Bounds from concavity in the spinless t–V model on a chain with four-rings and four sites per cell at n = 1/4

Spinless fermions move on an infinite one-dimensional lattice with sites A, B, C and D in each cell. Each cell's bonds, with the far end's cell offset in brackets, are of five types:
  α: A–C
  β: B–C
  γ: C–D
  δ: A–A(1)
  ζ: A–D(1), D–A(1)
Coordination numbers are 5 for A, 1 for B, and 3 for C and D.

  H = Σ_bonds [−t T_ij + V n_i n_j],

with T_ij = c†_i c_j + h.c. and n_i = c†_i c_i. Here t = 1 and V = 4. There are n = 1/4 fermions per site, or 1 per cell, and e is the ground-state energy per site. What do energy bounds at other values of V prove about w = ⟨∂H/∂V⟩ per site, in any ground state at V = 4?

Bounds on e and w are rounded outwards (lower ones down, upper ones up). Gaps come from the printed numbers.

Here w = 0.25⟨n_i n_j on α bonds⟩ + 0.25⟨n_i n_j on β bonds⟩ + 0.25⟨n_i n_j on γ bonds⟩ + 0.25⟨n_i n_j on δ bonds⟩ + 0.5⟨n_i n_j on ζ bonds⟩, averaged over equivalent terms. The ground state at V = 4 is a trial state at any other V, so e(V) ≤ e(4) + (V − 4)w. A lower bound at a larger V therefore limits w from below, and one at a smaller V from above.

Lower bounds come from Anderson's argument. In a symmetry-averaged state equivalent terms have equal means, so one cell of H − μ Σ n_i has the same mean as any cluster operator h with the same total coefficient for each type of term. That mean is at least the lowest level of h over all particle numbers. The coefficients are optimized on the sites A0 A1 B1 C1 D1 A2, and then on A0 A1 B1 C1 D1 A2 B2 C2 D2 A3 C3 D3 A4, in 3 s a point. Sites are named by position, so B1 is site B of cell 1. Upper bounds are from matrix-product states of bond dimension up to 56. The gap between the two is given relative to the energy that the upper bound gains over uncorrelated sites, filled at random.

At V = 4, with sites numbered from 1 as listed, the coefficients on six sites, at μ = −0.11, round to
  h = −T_24 − T_34 − T_45 − (T_12 + T_26)/2 − 2(T_15 + T_56)/2 + 4 n_2 n_4 + 4 n_3 n_4 + 4 n_4 n_5 + 4(n_1 n_2 + n_2 n_6)/2 + 8(n_1 n_5 + n_5 n_6)/2 + 0.27(n_1 + n_6)/2 − 0.16 n_2 + 0.11 n_3 + 0.11 n_4 + 0.11 n_5.
With 0, 1, 2, … fermions the lowest levels are about 0.00, −2.140, −2.143, −1.26, 2.68, 11.02, 24.44. The proved minimum gives e ≥ [−2.1427 − 0.11]/4 ≥ −0.5632. A separate certificate, not shown, has less rounded coefficients, and its own minimum over all particle numbers gives −0.5629.

At V = 8, the coefficients on six sites, at μ = 0.16, round to
  h = −T_24 − T_34 − T_45 − (T_12 + T_26)/2 − 2(T_15 + T_56)/2 + 8 n_2 n_4 + 8 n_3 n_4 + 8 n_4 n_5 + 8(n_1 n_2 + n_2 n_6)/2 + 16(n_1 n_5 + n_5 n_6)/2 + 0.13(n_1 + n_6)/2 − 0.29 n_2 − 0.16 n_3 − 0.16 n_4 − 0.16 n_5.
The levels are about 0.00, −2.346, −2.345, −1.38, 6.35, 22.35, 47.36. The proved minimum gives e ≥ [−2.3457 + 0.16]/4 ≥ −0.5465. A separate certificate with less rounded coefficients gives −0.5464.

The table's other lower bounds, including all those on 13 sites, come from separate certificates that are not shown. Unless stated otherwise, what follows uses the better lower bound in each row.
V | lower bound, 6 sites | lower bound, 13 sites | upper bound | uncorrelated sites | gap
0 | −0.6282 | −0.5654 | – | – | –
1 | −0.6014 | −0.5249 | – | – | –
2 | −0.5834 | −0.5016 | −0.4875 | 0.1875 | 2.1%
3 | −0.5712 | −0.4862 | – | – | –
4 | −0.5629 | −0.4753 | −0.4616 | 0.3750 | 1.6%
6 | −0.5524 | −0.4609 | – | – | –
8 | −0.5464 | −0.4519 | −0.4394 | 0.7500 | 1.1%
12 | −0.5400 | −0.4414 | – | – | –
16 | −0.5366 | −0.4355 | – | – | –

The chords from V = 4 are:
  to 0: w ≤ (−0.4616 + 0.5654)/4 ≤ 0.026
  to 1: w ≤ (−0.4616 + 0.5249)/3 ≤ 0.022
  to 2: w ≤ (−0.4616 + 0.5016)/2 ≤ 0.020
  to 3: w ≤ (−0.4616 + 0.4862) ≤ 0.025
  to 6: w ≥ (−0.4609 + 0.4616)/2 ≥ 0.000
  to 8: w ≥ (−0.4519 + 0.4616)/4 ≥ 0.002
  to 12: w ≥ (−0.4414 + 0.4616)/8 ≥ 0.002
  to 16: w ≥ (−0.4355 + 0.4616)/12 ≥ 0.002
So 0.002 ≤ w ≤ 0.020, from V = 12 and 2. The trial state has 0.009 (uncertified). With six sites the range is −0.007 to 0.042. The short chord to 6 is not the best, and over so small a step the gap 0.0137 amounts to 0.0069 in w.

At V = 2 the best chords go to 6 and 1: w ≥ (−0.4609 + 0.4875)/4 ≥ 0.006 and w ≤ (−0.4875 + 0.5249) ≤ 0.038, against 0.018 in the trial state.
At V = 8 the best chords go to 16 and 4: w ≥ (−0.4355 + 0.4394)/8 ≥ 0.000 and w ≤ (−0.4394 + 0.4753)/4 ≤ 0.009, against 0.003 in the trial state.
These two ranges overlap, so they do not prove that w changes at all. Concavity also fills in the table: e(5) is at least the average of −0.4753 and −0.4609, so at least −0.4681, and at most −0.4616 + 1 × (0.020) ≤ −0.4416.